Two electrons in a prolate quantum dot

Two electrons in a trap with frequencies 3, 3 and 1 have the relative Hamiltonian H = p² + ¼[9(x² + y²) + z²] + λ/r on ℝ³, in oscillator units, with λ = 6. E₁ ≤ E₂ ≤ … are its triplet levels that are odd in z, with angular momentum 2 about that axis.

Bounds, including ρ, are rounded outwards (lower ones down, upper ones up). Gaps come from the printed numbers.

At λ = 0, the levels (i + ½) + 3(j + 1), with i odd and j = 2, 4, …, begin with 10.5 at (1, 2), 12.5 at (3, 2), 14.5 at (5, 2), 16.5 at (1, 4), 16.5 at (7, 2) and 18.5 at (3, 4). The tangent 6/r ≥ 9/2.66 − 3r²/2.66³ takes 0.6376 off each squared trap frequency, leaving modes 0.6020 and 2.8918. So E₁ ≥ 12.961 from 3.3835 + 1.5 × 0.6020 + 3 × 2.8918 and E₂ ≥ 14.165 from 3.3835 + 3.5 × 0.6020 + 3 × 2.8918.

Trial functions are rᵏ Y(l, m = 2) exp(−0.425r²), with θ the angle from the z axis and |l| ≤ k ≤ D. H sends rᵏ to [l(l + 1) − k(k + 1)]rᵏ⁻² + λrᵏ⁻¹ + (1.7k + 2.55)rᵏ + (1.5275 − 2 cos²θ)rᵏ⁺², and between l = 3, 5 and 7, cos²θ has diagonal 1/3, 17/39, 103/221 and couplings √(4/99) and √(96/1859).

Levels rise with λ, and if Eₙ₊₁ ≥ ρ, a state with mean η < ρ and variance σ² proves Eₙ ≥ η − σ²/(ρ − η). So start from E₆ ≥ 18.5, and raise λ while the Ritz value of E₅ (D = 28) stays under that.
λ | Ritz values just below η | η − σ²/(ρ − η) | from here on
4.5 | 12.60, 14.29, 16.08, 17.94 | 18.4523 − (2.5×10⁻⁵)/(18.5 − 18.4523) | E₅ ≥ 18.451
5.9 | 13.20, 14.82, 16.57 | 18.3833 − 0.0026/(18.451 − 18.3833) | E₄ ≥ 18.344

At λ = 6, take ρ = 18.344. On the lowest three Ritz vectors, each negative eigenvalue μ of H − ρ against (H − ρ)² gives one of Lehmann's lower bounds ρ + 1/μ, from E₃ down. E₁'s gap is relative to its Coulomb shift 2.74.
D | functions | E₃ | E₂ | E₁ | σ² for E₁ | gap | time
6 | 6 | [14.02, 19.82] | [10.27, 17.06] | ≤ 13.739 | 2.0 | – | 7 ms
8 | 12 | [14.91, 18.47] | [13.14, 15.77] | ≤ 13.404 | 1.0 | – | 10 ms
12 | 30 | [15.39, 17.07] | [13.60, 14.98] | [13.06, 13.26] | 0.14 | 7.3% | 20 ms
16 | 56 | [16.14, 16.67] | [14.813, 14.870] | [13.2387, 13.2405] | 0.0069 | 0.066% | 30 ms
24 | 132 | [16.5998, 16.6026] | [14.862157, 14.862219] | [13.24009836, 13.24009913] | 3.9×10⁻⁶ | 2.8×10⁻⁵% | 80 ms
32 | 240 | [16.6024099, 16.6024123] | [14.862212685, 14.862212711] | [13.240099021, 13.240099022] | 8.6×10⁻¹⁰ | 3.6×10⁻⁸% | 0.20 s
For E₁ alone, ρ = 14.165 would have served too. E₁'s trial state has weights 0.5205, 0.3384, 0.1103, 0.0253, 0.0047, 0.0007, 0.0001 in l = 3, 5, 7, 9, 11, 13, 15, and under 0.0001 in each other l.